Contact forces on a line: energy bounds for ABCD with masses 3 : 6 : 1 : 6

Particles on a continuous line, at zero total momentum, have H = Σpᵢ²/2mᵢ − Σgᵢⱼ δ(xᵢ − xⱼ), with ħ = 1, masses m_A = 3, m_B = 6, m_C = 1 and m_D = 6, and couplings g_AB = 1, g_AC = −1, g_AD = 4, g_BC = 2, g_BD = 0 and g_CD = 2. Bound the bottom E of the spectrum of ABCD, and test its stability.

Bounds given as decimals are rounded outwards (lower ones down, upper ones up), and decimal values of ε down. Percentages come from the printed numbers.

Pairs. If the kinetic energy is shared out as Σaᵢⱼpᵢⱼ², with pᵢⱼ conjugate to xᵢ − xⱼ, each attractive pair contributes at least −g²/4a. With μ the reduced mass, the naive a = 1/(6μ) drops the pairs' overall motion, and Hall and Post's a = (mᵢ + mⱼ)/(2μΣm) does not. Their optimized version also mixes spectators' momenta into each pᵢⱼ (particles are numbered alphabetically). Percentages are gaps to the best upper bound, relative to its size.
The attractive pairs AB, AD, BC and CD get a = (1/12, 1/12, 7/36, 7/36) and E ≥ −3 − 48 − 36/7 − 36/7 = −429/7 (193%), or a = (9/64, 9/64, 49/192, 49/192) and E ≥ −16/9 − 256/9 − 192/49 − 192/49 ≥ −38.06 (82%). With p₁₂ = (p₁ − p₂)/2 − (7/356)p₃ + (31/89)p₄, p₁₄ = (p₁ − p₄)/2 − (5/44)p₂ − (2/11)p₃, p₂₃ = (p₂ − p₃)/2 + (91/353)p₁ + (88/353)p₄ and p₃₄ = (p₃ − p₄)/2 − (79/172)p₁ − (185/688)p₂, the shares can be a = (0.1238, 0.2465, 0.3492, 0.3450), rounded down, and E ≥ −24.01 (15%).

Orderings. Cut space into the orderings of the particles, and split each contact's g into shares y and y′ for the two orderings that meet there. In one ordering, give the particles numbers u that step up by y from left to right. Completing the squares |∂ᵢΨ + 2mᵢuᵢΨ|², with Σmu shifted to 0, absorbs those shares and leaves the energy ε = −2[Σmu² − (Σmu)²/Σm], so E ≥ min ε. One choice is y = g/2. Another is Barta's, 2mᵢuᵢ = −∂ᵢ ln ψ for ψ = exp(−Σκᵢⱼ|xᵢ − xⱼ|) with κ = μg, and then ε is ψ's local energy. Mirror images are counted together.
Here κ = 2 (AB), −3/4 (AC), 8 (AD), 12/7 (BC), 0 (BD) and 12/7 (CD).
ordering | ε for y = g/2 | 2mu from ψ | its ε
ABCD | −1119/32 | −37/4, 2/7, −3/4, 68/7 | −22.42
ABDC | −111/32 | −37/4, 2/7, 44/7, 75/28 | −21.15
ACBD | −87/32 | −37/4, −117/28, 26/7, 68/7 | −32.01
ACDB | −87/32 | −37/4, −117/28, 68/7, 26/7 | −32.01
ADBC | −183/8 | −37/4, 44/7, 2/7, 75/28 | −21.15
ADCB | −543/8 | −37/4, 44/7, −3/4, 26/7 | −18.99
BACD | −207/32 | −26/7, −21/4, −3/4, 68/7 | −13.89
BADC | −51 | −26/7, −21/4, 44/7, 75/28 | −12.63
BCAD | −1287/32 | −26/7, 3/4, −27/4, 68/7 | −16.89
BDAC | −687/32 | −26/7, −68/7, 43/4, 75/28 | −31.87
CABD | −39/32 | −75/28, −43/4, 26/7, 68/7 | −31.87
CBAD | −1551/32 | −75/28, −2/7, −27/4, 68/7 | −19.06
Halving is limited by ADCB, where u = (0, 2, 3, 4) and E ≥ −2[129 − 39²/16] = −543/8 (224%). Barta's choice is limited by ACBD, and gives E ≥ −32.01 (53%).

Best shares. Maximizing min ε, with y + y′ ≥ g at each contact, is a convex problem, whose solution is rounded here. The last column compares its multipliers with the orderings' probabilities in the best one-term trial state, each rounded so that they add up to 1.
ordering | y | ε | probability
ABCD | 1.31, −0.07, 1.04 | −21.19 | 0.022 / 0.017
ABDC | 1.63, 0.39, 0.96 | −21.24 | 0.079 / 0.071
ACBD | −0.55, 2.07, 0.34 | −21.19 | 0.020 / 0.015
ACDB | −0.61, 2.45, −0.34 | −21.19 | 0.043 / 0.035
ADBC | 2.03, −0.39, 1.31 | −21.20 | 0.177 / 0.182
ADCB | 1.97, −0.45, 0.69 | −21.36 | 0.075 / 0.098
BACD | −0.31, 0.47, 1.43 | −21.36 | 0.028 / 0.032
BADC | −0.63, 1.9, 0.57 | −21.35 | 0.131 / 0.136
BCAD | 0.89, −1.47, 2.03 | −21.13 | 0.065 / 0.082
BDAC | −0.32, 2.1, −0.39 | −21.22 | 0.145 / 0.125
CABD | −0.45, 1.79, 0.32 | −21.18 | 0.070 / 0.055
CBAD | 1.11, −0.79, 1.97 | −21.30 | 0.145 / 0.152
So E ≥ −21.36, and with six decimals in y, E ≥ −21.25 (1.4%, 0.09 s).

Upper bounds. The state exp(−Σ c × gap between neighbours) is continuous if each rate c depends only on the two groups that the gap separates, and an ordering then has weight Π1/c, as does its mirror image.
Barta's ψ has c = 37/4 (A|BCD), 26/7 (B|ACD), 75/28 (C|ABD), 68/7 (D|ABC), 251/28 (AB|CD), 94/7 (AC|BD) and 83/28 (AD|BC), and the weighted mean of its unrounded ε gives E ≤ −20.37. Rates (9.2, 4.8, 2.6, 11, 11, 12, 4.3) give −20.77, and a sum of six such terms gives −20.95 (6.4 s).

Result. The same method bounds the fragments, whose energies are the break-up thresholds. For the whole cluster, −21.25 ≤ E ≤ −20.95. The thresholds obey E(BC) + E(AD) ≥ −17.72, E(ABD) ≥ −17.68, E(ACD) ≥ −16.65 and E(BCD) ≥ −4.53, and the rest are no lower than the last, so ABCD is stable by at least 3.2.